A particle in a polyiamond of 40 triangles

·· ·· ·· ·· ▲A ▼B ▲C ▼D ▲E ··
·· ▲F ▼G ▲H ▼I ▲J ▼K ▲L ▼M ··
▲N ▼O ▲P ▼Q ▲R ▼S ▲T ▼U ▲V ▼W
▼X ▲Y ▼Z ▲a ▼b ▲c ▼d ▲e ▼f ▲g
·· ·· ▲h ▼i ▲j ▼k ▲l ▼m ·· ▼n

These equilateral triangles of side 1 are joined along their common edges. Bound the lowest eigenvalue λ₁ of the continuum −∇² with hard walls. Then enclose the next levels.

Bounds are rounded outwards (lower ones down, upper ones up), and the tabulated levels μ are rounded down. Gaps and ratios come from the printed bounds.

The area is 10√3, so Faber–Krahn gives λ₁ ≥ 1.048. Along the three lattice directions, chord lengths ℓ are at most (5, 5, 5) in U; (5, 5, 4) in K, L, R, S, T, a, b, c and d; (5, 4, 4) in J, P, Q and Z. Each chord costs at least π²/ℓ², |∇ψ|² is 2/3 of the three squared derivatives' sum, and no triangle, listed or not, has a smaller Σ1/ℓ² than the first, so λ₁ ≥ (2π²/3)(1/25 + 1/25 + 1/25) ≥ 0.7895.

Crouzeix–Raviart functions are linear on each triangle and match only at edge midpoints. Their lowest level μ obeys μu = 16u − 4s, where s sums u over the other edges of an edge's two triangles. By Collatz–Wielandt, the largest s/u for any positive u on the 50 inner edges bounds μ from below:

edge | u | s | s/u ≤
AB | 17 | 38 + 23 = 61 | 3.589
AI | 38 | 17 + 56 + 67 = 140 | 3.685
BC | 23 | 17 + 21 + 46 = 84 | 3.653
CD | 21 | 23 + 46 + 9 = 78 | 3.715
CK | 46 | 23 + 21 + 69 + 57 = 170 | 3.696
DE | 9 | 21 + 12 = 33 | 3.667
EM | 12 | 9 + 35 = 44 | 3.667
FG | 16 | 22 + 37 = 59 | 3.688
FO | 22 | 16 + 21 + 44 = 81 | 3.682
GH | 37 | 16 + 56 + 66 = 138 | 3.730
HI | 56 | 38 + 37 + 66 + 67 = 208 | 3.715
HQ | 66 | 37 + 56 + 67 + 86 = 246 | 3.728
IJ | 67 | 38 + 56 + 69 + 87 = 250 | 3.732
JK | 69 | 46 + 67 + 87 + 57 = 257 | 3.725
JS | 87 | 67 + 69 + 96 + 93 = 325 | 3.736
KL | 57 | 46 + 69 + 35 + 61 = 211 | 3.702
LM | 35 | 12 + 57 + 61 = 130 | 3.715
LU | 61 | 57 + 35 + 79 + 56 = 227 | 3.722
NO | 21 | 22 + 9 + 44 = 75 | 3.572
NX | 9 | 21 + 12 = 33 | 3.667
OP | 44 | 22 + 21 + 67 + 54 = 164 | 3.728
PQ | 67 | 66 + 44 + 54 + 86 = 250 | 3.732
PZ | 54 | 44 + 67 + 33 + 56 = 200 | 3.704
QR | 86 | 66 + 67 + 96 + 91 = 320 | 3.721
RS | 96 | 87 + 86 + 91 + 93 = 357 | 3.719
Rb | 91 | 86 + 96 + 74 + 81 = 337 | 3.704
ST | 93 | 87 + 96 + 79 + 85 = 347 | 3.732
TU | 79 | 61 + 93 + 85 + 56 = 295 | 3.735
Td | 85 | 93 + 79 + 78 + 65 = 315 | 3.706
UV | 56 | 61 + 79 + 26 + 41 = 207 | 3.697
VW | 26 | 56 + 41 = 97 | 3.731
Vf | 41 | 56 + 26 + 45 + 25 = 152 | 3.708
XY | 12 | 9 + 33 = 42 | 3.500
YZ | 33 | 54 + 12 + 56 = 122 | 3.697
Za | 56 | 54 + 33 + 74 + 48 = 209 | 3.733
ab | 74 | 91 + 56 + 48 + 81 = 276 | 3.730
ai | 48 | 56 + 74 + 21 + 27 = 178 | 3.709
bc | 81 | 91 + 74 + 78 + 59 = 302 | 3.729
cd | 78 | 85 + 81 + 59 + 65 = 290 | 3.718
ck | 59 | 81 + 78 + 31 + 29 = 219 | 3.712
de | 65 | 85 + 78 + 45 + 34 = 242 | 3.724
ef | 45 | 41 + 65 + 34 + 25 = 165 | 3.667
em | 34 | 65 + 45 + 17 = 127 | 3.736
fg | 25 | 41 + 45 + 7 = 93 | 3.720
gn | 7 | 25 | 3.572
hi | 21 | 48 + 27 = 75 | 3.572
ij | 27 | 48 + 21 + 31 = 100 | 3.704
jk | 31 | 59 + 27 + 29 = 115 | 3.710
kl | 29 | 59 + 31 + 17 = 107 | 3.690
lm | 17 | 34 + 29 = 63 | 3.706

So μ ≥ 16 − 4×325/87 = 92/87, from JS. Liu's bound 1/λ₁ ≤ 1/μ + (0.1893h)² allows for what such functions miss on triangles of side h. With h = 1 it gives λ₁ ≥ 1.018. From above, take a continuous piecewise linear ψ with these values on the lattice with h = 1/2, where dots lie on the wall:

                     ·   ·   ·   ·   ·
                   ·   4   5   4   2   ·
         ·   ·   ·   7   9   9   6   2   ·
       ·   4   7  11  14  14  11   5   ·
     ·   5   9  14  17  18  16  10   ·   ·   ·
   ·   4   9  14  18  20  19  15   8   3   ·
 ·   2   6  11  16  19  19  17  12   6   ·
   ·   2   5  10  14  17  16  12   7   2   ·
     ·   ·   ·   8  11  12  10   6   ·   0   ·
           ·   2   5   6   6   4   ·   ·   ·
         ·   ·   ·   ·   ·   ·   ·       ·

With Σψ² = 7240 and Σψψ′ = 19947 over neighbouring pairs, λ₁ ≤ 32(21720 − 19947)/(21720 + 19947) ≤ 1.362. On finer meshes, the same two methods give:

h | edges | μ | lower | upper | gap/upper | time
1/2 | 220 | 1.2162 | 1.203 | 1.353 | 11% | 20 ms
1/4 | 920 | 1.2507 | 1.247 | 1.303 | 4.3% | 30 ms
1/8 | 3760 | 1.264 | 1.263 | 1.286 | 1.8% | 80 ms
1/16 | 15200 | 1.2703 | 1.2700 | 1.2786 | 0.67% | 1.4 s (also bounding λ₂ to λ₉)

The finest mesh also proves λ₂ ≥ ρ = 2.93. For a normalized trial state u of energy Λ < ρ and a field σ with div σ = −Λu, let η² = ∫|σ − ∇u|². Lehmann–Goerisch gives 1/λ₁ ≤ 1/Λ + ρη²/(Λ²(ρ − Λ)).

degree | triangles | η² | lower | upper Λ | gap/upper | time
2 | 160 | 0.016 | 1.257 | 1.2855 | 2.2% | 10 ms
4 | 160 | 0.0040 | 1.2697 | 1.2768 | 0.56% | 20 ms
2 | 284, graded | 0.0021 | 1.2724 | 1.2762 | 0.30% | 20 ms
4 | 408, graded | 1.9×10⁻⁵ | 1.274270 | 1.274304 | 0.0027% | 50 ms

With λ₆ ≥ 6.48 and five trial states of degree 4, the matrix form of the same bound gives:

level | Liu, h = 1/16 | lower | upper | upper over λ₁'s
2 | 2.938 | 2.94895 | 2.94914 | 2.31
3 | 3.222 | 3.22836 | 3.22844 | 2.53
4 | 5.077 | 5.09342 | 5.09394 | 4.00
5 | 5.518 | 5.53455 | 5.53530 | 4.34